Ground-state bootstrap of a chain of double wells

On the whole of ℝ³, with ħ = 1, H = 0.25p_x² + 0.5p_y² + 0.5p_z² + V and
  V = −(x² + y² + z²) + (x⁴ + y⁴ + z⁴) + 3(x − y)² + 0.25(y − z)⁴ + 0.25(x + y + z).
Bound the ground energy E₀ on both sides.

Bounds, including derived ones, are rounded outwards (lower ones down, upper ones up). Widths and growth factors come from the printed numbers.

Expanded, V = x⁴ + 1.25y⁴ − y³z + 1.5y²z² − yz³ + 1.25z⁴ + 2x² − 6xy + 2y² − z² + 0.25x + 0.25y + 0.25z. The partial derivatives of V are
  V_x = 4x³ + 4x − 6y + 0.25
  V_y = 5y³ − 3y²z + 3yz² − z³ − 6x + 4y + 0.25
  V_z = −y³ + 3y²z − 3yz² + 5z³ − 2z + 0.25
Stationarity, ⟨[H, O]⟩ = 0, gives
  O = xp_x: ⟨p_x²⟩ = 8⟨x⁴⟩ + 8⟨x²⟩ − 12⟨xy⟩ + 0.5⟨x⟩
  O = yp_y: ⟨p_y²⟩ = 5⟨y⁴⟩ − 3⟨y³z⟩ + 3⟨y²z²⟩ − ⟨yz³⟩ − 6⟨xy⟩ + 4⟨y²⟩ + 0.25⟨y⟩
  O = zp_z: ⟨p_z²⟩ = −⟨y³z⟩ + 3⟨y²z²⟩ − 3⟨yz³⟩ + 5⟨z⁴⟩ − 2⟨z²⟩ + 0.25⟨z⟩
  O = p_x: 4⟨x³⟩ + 4⟨x⟩ − 6⟨y⟩ + 0.25 = 0
  O = p_y: 5⟨y³⟩ − 3⟨y²z⟩ + 3⟨yz²⟩ − ⟨z³⟩ − 6⟨x⟩ + 4⟨y⟩ + 0.25 = 0
So E₀ = ⟨ε⟩, with ε = 3x⁴ + 3.75y⁴ − 3y³z + 4.5y²z² − 3yz³ + 3.75z⁴ + 4x² − 12xy + 4y² − 2z² + 0.375x + 0.375y + 0.375z.

Every state has ⟨O†O⟩ ≥ 0, and the ground state also has ⟨O†[H, O]⟩ ≥ 0, as O cannot lower its energy. For O = ∂_x + W, with a polynomial W, these are ⟨P⟩ ≥ 0 and ⟨N⟩ ≥ 0, where
  P = 2xV_x + W² − W_x, N = ½V_xx − 2WV_x + 0.25W_x² + 0.5W_y² + 0.5W_z², and likewise in the other variables, with their own ⟨p²⟩ from above as the first term of P.

From below:
  O = ∂_x + 0.6 + 2.3x − 1.7y − 0.2z − 0.5x² − 0.4y² + 0.2yz − 0.3z²: P₁ = 8.25x⁴ + 0.4x²y² − 0.2x²yz + 0.3x²z² + 0.16y⁴ − 0.16y³z + 0.28y²z² − 0.12yz³ + 0.09z⁴ − 2.3x³ + 1.7x²y + 0.2x²z − 1.84xy² + 0.92xyz − 1.38xz² + 1.36y³ − 0.52y²z + 0.94yz² + 0.12z³ + 12.69x² − 19.82xy − 0.92xz + 2.41y² + 0.92yz − 0.32z² + 4.26x − 2.04y − 0.24z − 1.94
  O = ∂_y + 0.3 − 1.7x + 2.3y − 0.3z − 0.2x² − 0.3y² + 0.1yz − 0.2z²: P₂ = 0.04x⁴ + 0.12x²y² − 0.04x²yz + 0.08x²z² + 5.09y⁴ − 3.06y³z + 3.13y²z² − 1.04yz³ + 0.04z⁴ + 0.68x³ − 0.92x²y + 0.12x²z + 1.02xy² − 0.34xyz + 0.68xz² − 1.38y³ + 0.64y²z − 0.98yz² + 0.12z³ + 2.77x² − 13.82xy + 1.02xz + 9.11y² − 1.32yz − 0.03z² − 1.02x + 2.23y − 0.28z − 2.21
  O = ∂_z + 0.3 − 0.2x − 0.3y + 1.1z − 0.1x² − 0.2y² + 0.1yz − 0.3z²: P₃ = 0.01x⁴ + 0.04x²y² − 0.02x²yz + 0.06x²z² + 0.04y⁴ − 1.04y³z + 3.13y²z² − 3.06yz³ + 5.09z⁴ + 0.04x³ + 0.06x²y − 0.22x²z + 0.08xy² − 0.04xyz + 0.12xz² + 0.12y³ − 0.5y²z + 0.4yz² − 0.66z³ − 0.02x² + 0.12xy − 0.44xz − 0.03y² − 0.6yz − 0.97z² − 0.12x − 0.28y + 1.51z − 1.01
  ε − 0.25P₁ − 0.5P₂ − 0.5P₃ = 0.9125x⁴ − 0.18x²y² + 0.08x²yz − 0.145x²z² + 1.145y⁴ − 0.91y³z + 1.3y²z² − 0.92yz³ + 1.1625z⁴ + 0.215x³ + 0.005x²y − 0.09xy² − 0.04xyz − 0.055xz² + 0.29y³ + 0.06y²z + 0.055yz² + 0.24z³ − 0.5475x² − 0.195xy − 0.06xz − 1.1425y² + 0.73yz − 1.42z² − 0.12x − 0.09y − 0.18z + 2.095
This is 1.3 plus a sum of squares, whose exact Gram matrix has size 9.
Hence E₀ ≥ 1.3.

From above:
  O = ∂_x + 4.3x − 0.5y − 0.1z: N₄ = −34.4x⁴ + 4x³y + 0.8x³z − 28.4x² + 55.6xy + 0.8xz − 6y² − 1.2yz − 2.15x + 0.25y + 0.05z + 6.7525
  O = ∂_y − 0.5x + 3.3y − 0.1z: N₅ = 5xy³ − 3xy²z + 3xyz² − xz³ − 33y⁴ + 20.8y³z − 20.4y²z² + 7.2yz³ − 0.2z⁴ − 6x² + 43.6xy − 1.2xz − 18.9y² − 2.2yz + 1.5z² + 0.25x − 1.65y + 0.05z + 7.5125
  O = ∂_z − 0.1x − 0.1y + 3z: N₆ = −0.2xy³ + 0.6xy²z − 0.6xyz² + xz³ − 0.2y⁴ + 6.6y³z − 18.6y²z² + 19yz³ − 30z⁴ − 0.4xz + 1.5y² − 3.4yz + 19.5z² + 0.05x + 0.05y − 1.5z + 3.5075
  −ε − 0.11N₄ − 0.15N₅ − 0.15N₆ + 0.06V_x + 0.08V_y + 0.04V_z = 0.784x⁴ − 0.44x³y − 0.088x³z − 0.72xy³ + 0.36xy²z − 0.36xyz² + 1.23y⁴ − 1.11y³z + 1.35y²z² − 0.93yz³ + 0.78z⁴ + 0.24x³ + 0.36y³ − 0.12y²z + 0.12yz² + 0.12z³ + 0.024x² − 0.656xy + 0.152xz − 0.73y² + 0.972yz − 1.15z² − 0.4235x − 0.2025y − 0.243z − 2.350775
This is −3.25 plus a sum of squares, whose exact Gram matrix has size 10.
Hence E₀ ≤ 3.25.

Give weight 1 to x, y and z and weight 2 to each momentum. Both conditions, for all O up to a total weight, and stationarity, for products of two such O, form a semidefinite program in the moments. Its least and greatest ⟨H⟩ bound E₀, and its duals are checked exactly. The width between the bounds is relative to the zero-point energy, E₀ − min V ≈ 3.32.

constraints | free moments | lower | upper | width | seconds
⟨V⟩ with position moments only | 34 | −1.3020 | none | — | 0.02
weight 2, without ⟨O†[H, O]⟩ ≥ 0 | 28 | 1.39 | none | — | 0.04
weight 2 (13 operators) | 46 | 1.39 | 2.81 | 0.43 | 0.09
weight 3 (32 operators) | 134 | 2.006 | 2.112 | 0.032 | 2
weight 4 (71 operators) | 263 | 2.01906 | 2.0215 | 7.3×10⁻⁴ | 21

Trial states give E₀ ≤ 2.28 (Hartree product) and E₀ ≤ 2.01920 (24 oscillator states a variable). The bootstrap's upper bound passes the first at weight 3.

With constraints left out at weight 3, each bound's distance from the opposite end of the best interval, [2.01906, 2.01920], grows by the factor in brackets:

restriction | lower | upper
momenta appear in no product | 1.993 (×2.0) | 2.64 (×6.7)
no O above weight 2 mixes three variables | 2.006 (×1.0) | 2.112 (×1.0)
⟨O†[H, O]⟩ ≥ 0 only to weight 2, stationarity kept | 1.39 (×48) | 2.81 (×8.5)
⟨O†O⟩ only to weight 2 | 1.39 (×48) | 2.80 (×8.4)
no O of weight 3 acts on y | 1.84 (×14) | 2.32 (×3.2)

The same constraints bound other means. The further columns are uncertified.

mean of | certified at weight 3 | a loose optimum at weight 2, without ⟨O†[H, O]⟩ ≥ 0 | Hartree product state
x | [−0.343, −0.258] | −0.072 | −0.43
y | [−0.327, −0.245] | −0.070 | −0.40
z | [−0.281, −0.190] | −0.062 | −0.29
x² | [0.290, 0.334] | 0.45 | 0.31
y² | [0.317, 0.357] | 0.46 | 0.33
z² | [0.346, 0.394] | 0.52 | 0.37
xy | [0.188, 0.232] | 0.33 | 0.17
yz | [0.103, 0.155] | 0.19 | 0.12
xz | [0.089, 0.144] | 0.17 | 0.13

The covariance of x and y is in [0.075, 0.169], so they are correlated. The variance of z is at least 0.267, so the dipole sum rule makes its polarizability at least 4 × 0.267² ≥ 0.285. The harmonic approximation min V + ½Σω, with min V ≈ −1.302 and ω ≈ 1.78, 2.23, 3.65, gives 2.528, which is provably too high.